12 repelling beads joined by 11 springs into a star with arms of 1, 2, 2, 3 and 3 springs

Classical beads a to l move in a plane. Each of the springs ab, bc, cd, de, df, dh, dj, fg, hi, jk, kl has the energy r²/2, and each of the 66 pairs of beads adds 1/r³, r being their distance. Springs can cross. Enclose the lowest energy E₀.

Bounds are rounded outwards (lower ones down, upper ones up), the best c down, and energies in other dimensions up. Unless stated otherwise, gaps come from the printed bounds, and shares of the gap are rounded so that they add up.

For any w > 0, 1/r³ ≥ m(w) − wr²/2 with m = (5/2)(w/3)^(3/5), and equality at w = 3/r⁵. Giving each pair a weight w leaves Σ m(w) plus a quadratic form in the positions, with the matrix Ω = L − L(w), where L is the springs' graph Laplacian and L(w) that of the weights. So Ω ⪰ 0 proves E₀ ≥ Σ m(w).

Equal weights. The degrees are 1, 2, 2, 5, 1, 2, 1, 2, 1, 2, 2, 1, and det(λ − L) = λ(λ² − 3λ + 1)(λ³ − 5λ² + 6λ − 1)(λ⁶ − 14λ⁵ + 70λ⁴ − 160λ³ + 173λ² − 81λ + 12). Its lowest nonzero root, 0.1981, must cover the eigenvalue 12w of L(w), so w = 0.0165 (rounded down) and E₀ ≥ 7.27.

Paths. There are 11, 16, 18, 14, 6, 1 pairs at graph distances D = 1, 2, 3, 4, 5, 6. Try w = c/D⁵. By Cauchy–Schwarz a pair's r² is at most D times the sum of r² along a shortest path, so it loads each spring there by c/D⁴, shared equally among such paths. The loads, divided by c, are
cd dj: 1 + 5/16 + 8/81 + 8/256 + 4/625 + 1/1296 = 1.4497
df dh: 1 + 5/16 + 7/81 + 5/256 + 2/625 = 1.4217
de: 1 + 4/16 + 4/81 + 2/256 = 1.3072
bc jk: 1 + 2/16 + 5/81 + 7/256 + 4/625 + 1/1296 = 1.2212
fg hi: 1 + 1/16 + 4/81 + 3/256 + 2/625 = 1.1268
ab kl: 1 + 1/16 + 1/81 + 4/256 + 3/625 + 1/1296 = 1.096
Loads up to 1 keep Ω ⪰ 0, so c ≈ 0.6898. The unrounded c gives m ≈ 1.0349, 0.1294, 0.0383, 0.0162, 0.0083, 0.0048 and E₀ ≥ 14.42. Testing Ω directly allows c = 0.7874, for 15.61.

Free weights. E is convex in the Gram matrix of the beads, so its minimum in 11 dimensions is easy to find, and its unrounded distances give the best w, here rounded down.
pairs | D | r | w | m | r in 2D
ab kl | 1 | 1.270 | 0.907 | 1.2196 | 1.27
bc jk | 1 | 1.307 | 0.785 | 1.1184 | 1.32
cd dj | 1 | 1.410 | 0.538 | 0.8915 | 1.47
de | 1 | 1.364 | 0.636 | 0.9857 | 1.39
df dh | 1 | 1.401 | 0.555 | 0.9083 | 1.44
fg hi | 1 | 1.283 | 0.864 | 1.1846 | 1.29
ac jl | 2 | 2.578 | 0.0263 | 0.1458 | 2.59
bd dk | 2 | 2.717 | 0.0202 | 0.1244 | 2.79
ce ej | 2 | 2.163 | 0.0633 | 0.2469 | 1.64
cf ch fj hj | 2 | 2.241 | 0.0531 | 0.2222 | 1.74–2.79
cj | 2 | 2.268 | 0.0499 | 0.2141 | 2.77
dg di | 2 | 2.683 | 0.0215 | 0.1292 | 2.73
ef eh | 2 | 2.153 | 0.0648 | 0.2504 | 2.69
fh | 2 | 2.219 | 0.0557 | 0.2287 | 1.73
ad dl | 3 | 3.987 | 0.00297 | 0.0394 | 4.05
be ek | 3 | 3.276 | 0.00794 | 0.0710 | 2.60
bf bh fk hk | 3 | 3.379 | 0.00681 | 0.0648 | 2.80–4.09
bj ck | 3 | 3.421 | 0.0064 | 0.0624 | 4.00
cg ci gj ij | 3 | 3.359 | 0.00701 | 0.0659 | 2.72–4.04
eg ei | 3 | 3.242 | 0.00837 | 0.0733 | 3.94
fi gh | 3 | 3.327 | 0.00735 | 0.0678 | 2.69
ae el | 4 | 4.457 | 0.0017 | 0.0282 | 3.73
af ah fl hl | 4 | 4.571 | 0.0015 | 0.0261 | 3.98–5.36
aj cl | 4 | 4.622 | 0.00142 | 0.0253 | 5.22
bg bi gk ik | 4 | 4.317 | 0.002 | 0.0311 | 3.40–5.31
bk | 4 | 4.406 | 0.0018 | 0.0292 | 5.15
gi | 4 | 4.247 | 0.00217 | 0.0326 | 3.24
ag ai gl il | 5 | 5.389 | 0.000659 | 0.0160 | 4.36–6.56
ak bl | 5 | 5.496 | 0.000598 | 0.0151 | 6.32
al | 6 | 6.491 | 0.00026 | 0.0091 | 7.44
Ω has the diagonal 0.055, 0.253, 0.409, 2.089, 0.072, 0.33, 0.077, 0.33, 0.077, 0.409, 0.253, 0.055, and exact elimination finds only the positive pivots 0.06, 0.1, 0.1, 0.275, 0.001, 0.193, 0.0004, 0.158, 0.0004, 0.05, 0.003. So E₀ ≥ 16.40. Weights of 14 digits (0.01 s) give 16.41, and with the best of 150 descents in 2D,
16.41 ≤ E₀ ≤ 17.05.

Relative to the upper bound, the gap is 57% with equal weights, 15% with paths, 8.4% with the best c and 3.8% with free weights. The relaxed optimum spans 4 dimensions (numerically), with Σx² = 33.3, 20.1, 11.5, 3.27 along its principal axes. The trial has Σx² = 51.5, 22.2. Of the gap, from unrounded values, 0.3% is the quadratic form Ω, and the tangents lose 99.7%, led by the rows of cf (24.9%), ce (20.1%) and ef (11.2%). The best energies found in 1D (38.93) and in 3D (16.56) obey the same bound.